The transverse-field Ising model on a 12-site fragment of the simple cubic lattice, at Γ = 3

With Pauli matrices on 12 sites, H = C − Γ Σ Xᵢ and C = Σ J ZᵢZⱼ over 17 bonds:
J = 1 on 1–2, 1–6, 2–7, 4–5, 4–6, 5–7, 6–8, 6–11, 7–9, 7–12, 8–9, 11–12
J = −1 on 2–3, 3–9, 5–10, 6–7, 10–12
Bound the lowest energy E₀.

Bounds are rounded outwards (lower ones down, upper ones up), and the values g(b) are rounded down before they are summed. Errors come from the printed bounds.

C is least, −15, in 2 configurations, such as {1,4,7,8,11} down, which frustrates 6–7. So −15 − 12×3 = −51 ≤ E₀ ≤ −36, the energy with every X = 1. Give each site half of its bonds' energy, of size at most ½Σ|J|. Xᵢ anticommutes with that, so E₀ ≥ −6×√(3² + 1²) − 4×√(3² + 1.5²) − 2×√(3² + 2.5²) ≥ −40.201.

No off-diagonal element is positive, so E₀ ≥ min Hψ/ψ over configurations, for any ψ > 0 (Barta). Take ψ = r^(C/2) with r = 0.852. If flipping site i raises C by 2bᵢ, then Hψ/ψ = Σ g(bᵢ) with g(b) = −b/2 − 3×0.852ᵇ, which is at least −3.847 at b = 5, −3.356 at 3, −3.178 at 2, −3.056 at 1, −3 at 0, −3.022 at −1, −3.133 at −2, −3.351 at −3, −4.183 at −5. The worst configuration at each value of C:
C | configurations | down spins of the worst | Hψ/ψ
−15 | 2 | {1,4,7,8,11} | 6g(3) + 6g(2) ≥ −39.204
−11 | 12 | {1,4,7,8} | 4g(3) + 5g(2) + 2g(1) + g(−2) ≥ −38.559
−9 | 82 | {1,4,6,7,8,11} | g(5) + 4g(3) + 2g(2) + 4g(0) + g(−3) ≥ −38.978
−7 | 206 | {1,4,7} | 3g(3) + 4g(2) + 2g(1) + g(−1) + 2g(−2) ≥ −38.18
−5 | 396 | {1,3,4,8,11} | g(5) + 5g(2) + 2g(1) + 2g(−1) + g(−2) + g(−3) ≥ −38.377
−3 | 616 | {2,3,6,9,10} | 3g(3) + 3g(2) + 2g(0) + g(−1) + g(−2) + 2g(−3) ≥ −38.459
−1 | 734 | {1,3,4,8,10,11} | g(5) + 4g(2) + 4g(−1) + 2g(−2) + g(−3) ≥ −38.264
1 | 734 | {1,4,6,8,11} | 2g(2) + 4g(1) + 4g(0) + 2g(−5) ≥ −38.946
3 | 616 | {2,3,6,10} | 2g(3) + g(2) + 4g(0) + g(−2) + 4g(−3) ≥ −38.427
5 | 396 | {1,3,4,6,8,11} | g(2) + 2g(1) + 4g(0) + 2g(−1) + g(−2) + 2g(−5) ≥ −38.833
7 | 206 | {3,4} | 2g(2) + g(1) + 2g(−1) + 4g(−2) + 3g(−3) ≥ −38.041
9 | 82 | {3,6,10} | g(3) + 4g(0) + 2g(−2) + 4g(−3) + g(−5) ≥ −39.209
11 | 12 | {3} | g(2) + 2g(−1) + 5g(−2) + 4g(−3) ≥ −38.291
15 | 2 | {3,10} | 6g(−2) + 6g(−3) ≥ −38.904
So Barta's bound is E₀ ≥ −39.209.

The eigenvector certifies −37.43152 ≤ E₀ ≤ −37.43151. It has mean X ≈ 0.96, and weight ≈ 0.0068 on the 2 minima of C. Optimized Barta and Rayleigh bounds, with sizes counted after symmetry, and errors from that upper end relative to the 1.43151 that it gains below −36:
  log ψ ∝ C (1 parameter): −39.202 (124%) and −37.411 (1.4%)
  a weight per bond (5 parameters): −39.091 (116%) and −37.412 (1.4%)
  + ZᵢZⱼ at distance 2 (13 parameters): −37.702 (19%) and −37.43056 (0.066%)
  + all ZᵢZⱼ (19 parameters): −37.564 (9.3%) and −37.43131 (0.014%)
  + any function of each bᵢ (26 parameters, 0.1 s): −37.466 (2.4%) and −37.43148 (<0.01%)
Minimizing ⟨H⟩ subject only to ⟨O†O⟩ ≥ 0 needs no enumeration. It gives −37.480 (3.4%; 62 moments) with O spanned by 1 and single Paulis, −37.480 (3.4%; 115 moments) with bond ZZ too and −37.4326 (0.076%; 609 moments, 0.4 s) with all bond strings.

The two simple lower bounds at other fields, each retuned, with wC shared out among the sites and the rest bounded by C's minimum:
Γ | w | anticommutation ≥ | r | Barta ≥ | E₀ ≤
0.25 | 0.35 | −16.48 | 0.51 | −15.59 | −15.15
1 | 1 | −21.09 | 0.687 | −19.78 | −17.55
10 | 1 | −121.37 | 0.9514 | −120.99 | −120.42